Casimir inequalities for a spin-1 Heisenberg strip with two sites, two triangles and three squares per cell

Each cell n ∈ ℤ has spins aₙ and bₙ of length 1 (ħ = 1), and

H = Σₙ [aₙ·bₙ + bₙ·aₙ₊₁ + aₙ·bₙ₊₁ + bₙ·aₙ₊₂ + aₙ·aₙ₊₂].

Bound the ground-state energy per cell, e, in exact rationals by adding angular momenta.

Bounds and percentage ranges are rounded outwards (lower ends down, upper ends up), but a fraction's decimal after ≈ is rounded to the nearest. The gap and percentages come from the printed bounds.

Averaged over n, let x = ⟨aₙ·bₙ + bₙ·aₙ₊₁⟩/2, y = ⟨aₙ·bₙ₊₁ + bₙ·aₙ₊₂⟩/2 and z = ⟨aₙ·aₙ₊₂⟩, so that e = 2x + 2y + z. A block here is two groups of spins, with one coupling inside each and one between them. The pairs in a group of total length A add up to [A(A + 1) − Σs(s + 1)]/2, and groups of lengths A ≥ B have a scalar product in [−B(A + 1), AB]. A block's lowest level, averaged over its images under the lattice's symmetries, is a linear inequality on the means, and a linear program combines these.

Single bonds give x ≥ −2, y ≥ −2 and z ≥ −2, so e ≥ −4 − 4 − 2 = −10.

Blocks of three spins:
- With a₁ + a₃ of length 0, 1 or 2, 2 b₁·(a₁ + a₃) + a₁·a₃ is at least 0 − 2 = −2, −4 − 1 = −5 or −6 + 1 = −5, so 2x + 2y + z ≥ −5 (the last optimum had −10).
Then e = (2x + 2y + z) ≥ −5. An optimal point is x = −1, y = −1, z = −1.

Blocks of four spins:
- b₁·(a₁ + a₂ + a₃) ≥ −1×(3 + 1), so 2x + y ≥ −4.
- b₂·(a₁ + a₂ + a₄) ≥ −1×(3 + 1), so x + 2y ≥ −4.
- With a₁ + a₃ of length 0, 1 or 2, 2 (a₁ + a₃)·(b₁ + b₂) + 3 a₁·a₃ is at least 0 − 6 = −6, −6 − 3 = −9 or −12 + 3 = −9, so 4x + 4y + 3z ≥ −9 (was −11).
Then e = (2/9)(2x + y) + (2/9)(x + 2y) + (1/3)(4x + 4y + 3z) ≥ −8/9 − 8/9 − 3 = −43/9 ≈ −4.7778. An optimal point is x = −4/3, y = −4/3, z = 5/9.

Blocks of five spins:
- b₂·(a₁ + a₂ + a₃ + a₄) ≥ −1×(4 + 1), so x + y ≥ −5/2 (was −8/3).
Then e = (2/3)(x + y) + (1/3)(4x + 4y + 3z) ≥ −5/3 − 3 = −14/3 ≈ −4.6667. An optimal point is x = −3/2, y = −1, z = 1/3. Such blocks of six gain nothing in x, y and z alone.

Bring in the uncoupled p = ⟨aₙ·aₙ₊₁⟩ and q = ⟨aₙ·aₙ₊₃⟩, which must cancel in the end:
- With a₁ + a₂ + a₃ + a₄ of length 0, 1, 2, 3 or 4, 3 b₂·(a₁ + a₂ + a₃ + a₄) + a₁·a₂ + a₁·a₃ + a₁·a₄ + a₂·a₃ + a₂·a₄ + a₃·a₄ is at least −4, −9, −10, −10 or −9, so 6x + 6y + 2z + 3p + q ≥ −10.
- With a₁ + a₂ + a₃ + a₄ of length 0, 1, 2, 3 or 4, 4 b₂·(a₁ + a₂ + a₃ + a₄) + a₁·a₂ + a₁·a₃ + a₁·a₄ + a₂·a₃ + a₂·a₄ + a₃·a₄ is at least −4, −11, −13, −14 or −14, so 8x + 8y + 2z + 3p + q ≥ −14.
- With a₁ + a₃ and a₂ + a₄ of lengths (0, 0), (0, 1), (0, 2), (1, 0), (1, 1), (1, 2), (2, 0), (2, 1) or (2, 2), −3 (a₁ + a₃)·(a₂ + a₄) + a₁·a₃ + 3 a₂·a₄ is at least −8, −5, 1, −7, −7, −4, −5, −8 or −8, so 4z − 9p − 3q ≥ −8.
Then e = (1/5)(6x + 6y + 2z + 3p + q) + (1/10)(8x + 8y + 2z + 3p + q) + (1/10)(4z − 9p − 3q) ≥ −2 − 7/5 − 4/5 = −21/5 = −4.2. An optimal point is x = −3/5, y = −7/5, z = −1/5, p = 1/2, q = 9/10.

All two-group blocks of up to six among nine consecutive spins (ordered a₁, b₁, a₂, …), with 12 unknowns, stay at −21/5. The uncoupled p and q were picked with hindsight, by trying subsets of the means in this program's certificate.

From above, take products of blocks in which two groups at full length are coupled to their least total spin. The projection theorem gives the moments, and a bond between blocks has their product. Periods of 1, 2, 3 and 4 cells were searched.
- Single spins, repeated every cell: point a₁ up and b₁ down. Then x = −1, y = −1 and z = 1, so e ≤ −3.
- Pairs: nothing lower was found.
- Up to four spins, repeated every four cells: couple a₁ + a₂ + a₃ (spin 3) with b₁ to total spin 2, pointing up, so that, for example, ⟨a₁·b₁⟩ = −4/3, ⟨aᶻ₁⟩ = 8/9 and ⟨bᶻ₁⟩ = −2/3; likewise b₂ + b₃ + b₄ with a₄, pointing down. Then x = (−4×4/3 − 4×64/81)/8 = −86/81, y = (−5×64/81 − 4/9 − 2×4/3)/8 = −143/162 and z = (1 + 2×16/27 + 64/81)/4 = 241/324, so e ≤ −1019/324 ≈ −3.1451.

Numerically, locally translation-invariant density matrices on 7 spins certify e ≥ −4.00001 (0.6 s for the best cluster tried), and a matrix-product state of bond dimension 32 certifies e ≤ −3.906 (1 s). The gap between the rational bounds −21/5 and −1019/324 is 1.055, about 27% of |e| ≈ 3.906. By the numerical bounds, the rational lower bound's own error is 18 to 28% of that gap.

The matrix-product state has x = −1.248, y = −1.073, z = 0.736, p = 0.907 and q = 0.562 (uncertified). Its excess over −21/5, which includes its own error, is the sum of each inequality's slack times its multiplier:

inequality | slack | multiplier | product
6x + 6y + 2z + 3p + q ≥ −10 | 0.829 | 1/5 | 0.166
8x + 8y + 2z + 3p + q ≥ −14 | 0.187 | 1/10 | 0.019
4z − 9p − 3q ≥ −8 | 1.095 | 1/10 | 0.110

These products, from the rounded means, add up to 0.295.

With coupling J on the z bonds, e = 2x + 2y + Jz. Keep to coupled pairs. Other blocks then matter too:
- With a₁ + a₃ of length 0, 1 or 2, (a₁ + a₃)·(b₁ + b₂) + 3 a₁·a₃ is at least 0 − 6 = −6, −3 − 3 = −6 or −6 + 3 = −3, so 2x + 2y + 3z ≥ −6.
- a₃·(a₁ + a₅) ≥ −1×(2 + 1), so z ≥ −3/2.

J | optimal x, y, z | e ≥
0 to 3/2 | −3/2, −1, 1/3 | −5 + (1/3)J
3/2 to 3 | −3/2, 0, −1 | −3 − J
3 to 4 | −1, 1/4, −3/2 | −3/2 − (3/2)J